Ground-state bootstrap of three planar rotors with antiferromagnetic coupling

The angles φⱼ have period 2π, and nⱼ = −i ∂/∂φⱼ has no cut-off. H = n₁² + n₂² + 2n₃² + V, with
  V = −2 cos 2φ₁ + 6 cos(φ₁ − φ₂) − 2 cos 2φ₂ + 6 cos(φ₂ − φ₃) − 2 cos 2φ₃.
Bound the ground energy E₀ on both sides.

Bounds are rounded outwards (lower ones down, upper ones up). Gaps and growth factors come from the printed numbers.

The ground state is invariant under (φ₁, φ₂, φ₃) → (−φ₁, −φ₂, −φ₃) and (φ₁, φ₂, φ₃) → (φ₁ + π, φ₂ + π, φ₃ + π). For an angle θ, write i[H, θ] = 2κm with [θ, m] = i, and V′ = i[m, V]. The stationarity of m sin tθ is the recursion 2κt⟨m cos tθ m⟩ = ⟨V′ sin tθ⟩ − ½κt³⟨cos tθ⟩. For instance, at t = 1:
  θ = 2φ₁: κ = 4, m = 0.5n₁, V′ = 2 sin 2φ₁ − 3 sin(φ₁ − φ₂)
    ⟨m cos θ m⟩ = (2 − 4⟨cos 2φ₁⟩ − 3⟨cos(φ₁ + φ₂)⟩ − 2⟨cos 4φ₁⟩ + 3⟨cos(3φ₁ − φ₂)⟩)/16
  θ = φ₁ − φ₂: κ = 2, m = 0.5n₁ − 0.5n₂, V′ = 2 sin 2φ₁ − 6 sin(φ₁ − φ₂) − 2 sin 2φ₂ + 3 sin(φ₂ − φ₃)
    ⟨m cos θ m⟩ = −0.75 + 0.5⟨cos(φ₁ + φ₂)⟩ − 0.375⟨cos(φ₁ − φ₃)⟩ − 0.25⟨cos(φ₁ − φ₂)⟩ − 0.25⟨cos(3φ₁ − φ₂)⟩ + 0.75⟨cos(2φ₁ − 2φ₂)⟩ + 0.375⟨cos(φ₁ − 2φ₂ + φ₃)⟩ − 0.25⟨cos(φ₁ − 3φ₂)⟩
  θ = 2φ₂: κ = 4, m = 0.5n₂, V′ = 3 sin(φ₁ − φ₂) + 2 sin 2φ₂ − 3 sin(φ₂ − φ₃)
    ⟨m cos θ m⟩ = (2 − 3⟨cos(φ₁ + φ₂)⟩ − 4⟨cos 2φ₂⟩ − 3⟨cos(φ₂ + φ₃)⟩ + 3⟨cos(φ₁ − 3φ₂)⟩ − 2⟨cos 4φ₂⟩ + 3⟨cos(3φ₂ − φ₃)⟩)/16

For a real periodic F, H is the local energy ε = (H exp F)/exp F plus a positive form in the operators ∂ⱼ − ∂ⱼF. Take
  F = 0.4 cos 2φ₁ − 0.6 cos(φ₁ − φ₂) + 0.4 cos 2φ₂ − 0.5 cos(φ₂ − φ₃) + 0.2 cos 2φ₃
  ∂₁F = −0.8 sin 2φ₁ + 0.6 sin(φ₁ − φ₂)
  ∂₂F = −0.6 sin(φ₁ − φ₂) − 0.8 sin 2φ₂ + 0.5 sin(φ₂ − φ₃)
  ∂₃F = −0.5 sin(φ₂ − φ₃) − 0.4 sin 2φ₃
  ε = −1.535 − 0.4 cos 2φ₁ + 0.96 cos(φ₁ + φ₂) − 0.3 cos(φ₁ − φ₃) + 4.8 cos(φ₁ − φ₂) − 0.4 cos 2φ₂ + 0.8 cos(φ₂ + φ₃) + 4.5 cos(φ₂ − φ₃) − 0.4 cos 2φ₃ + 0.32 cos 4φ₁ − 0.48 cos(3φ₁ − φ₂) + 0.36 cos(2φ₁ − 2φ₂) + 0.3 cos(φ₁ − 2φ₂ + φ₃) − 0.48 cos(φ₁ − 3φ₂) + 0.32 cos 4φ₂ − 0.4 cos(3φ₂ − φ₃) + 0.375 cos(2φ₂ − 2φ₃) − 0.4 cos(φ₂ − 3φ₃) + 0.16 cos 4φ₃
A sum of squares proves ε ≥ −11.2, so E₀ ≥ −11.2.

At level L, an operator O combines products of up to L of V's exponentials, and of up to L − 1 with one nⱼ. Every state has ⟨O†O⟩ ≥ 0, and the ground state is stationary and has ⟨O†[H, O]⟩ ≥ 0 too. The least and greatest ⟨H⟩ that they allow bound E₀, by exactly checked semidefinite duals. The gap is from the lower bound to the best trial energy, relative to the zero-point energy, E₀ − min V ≈ 8.48.

L | operators | lower, from ⟨O†O⟩ alone | lower | upper | gap | seconds
1 | 14 | −10.36 | −10.21 | none | 0.081 | 0.1
2 | 86 | −9.554 | −9.534 | −5.25 | 0.0018 | 32

Trial states give E₀ ≤ −9.26 (a product state) and E₀ ≤ −9.519 (all |nⱼ| ≤ 9). With constraints left out at level 2:

restriction | lower | distance from the best trial energy grows by
no exponential multiplies an nⱼ | −9.63 | ×7.4
only multiples of one term's angle | −9.559 | ×2.7
no new operator uses φ₂ − φ₃ | −9.578 | ×3.9

The constraints bound other means too. The last two columns are uncertified.

mean of | certified at level 2, with ⟨H⟩ ≤ the trial energy | an optimum of ⟨O†O⟩ ≥ 0 at level 1 | product state
cos(φ₁ − φ₂) | [−0.8393, −0.8342] | −0.84 | −0.82
cos(φ₂ − φ₃) | [−0.7983, −0.7899] | −0.80 | −0.77
cos 2φ₁ | [0.604, 0.618] | 0.63 | 0.64
cos 2φ₂ | [0.642, 0.656] | 0.63 | 0.70

Second-order perturbation theory gives −16.25, which is provably too low. The harmonic approximation min V + ½Σω, with min V ≈ −18 and ω ≈ 4.24, 6.17, 8.24, gives −8.675, which is provably too high.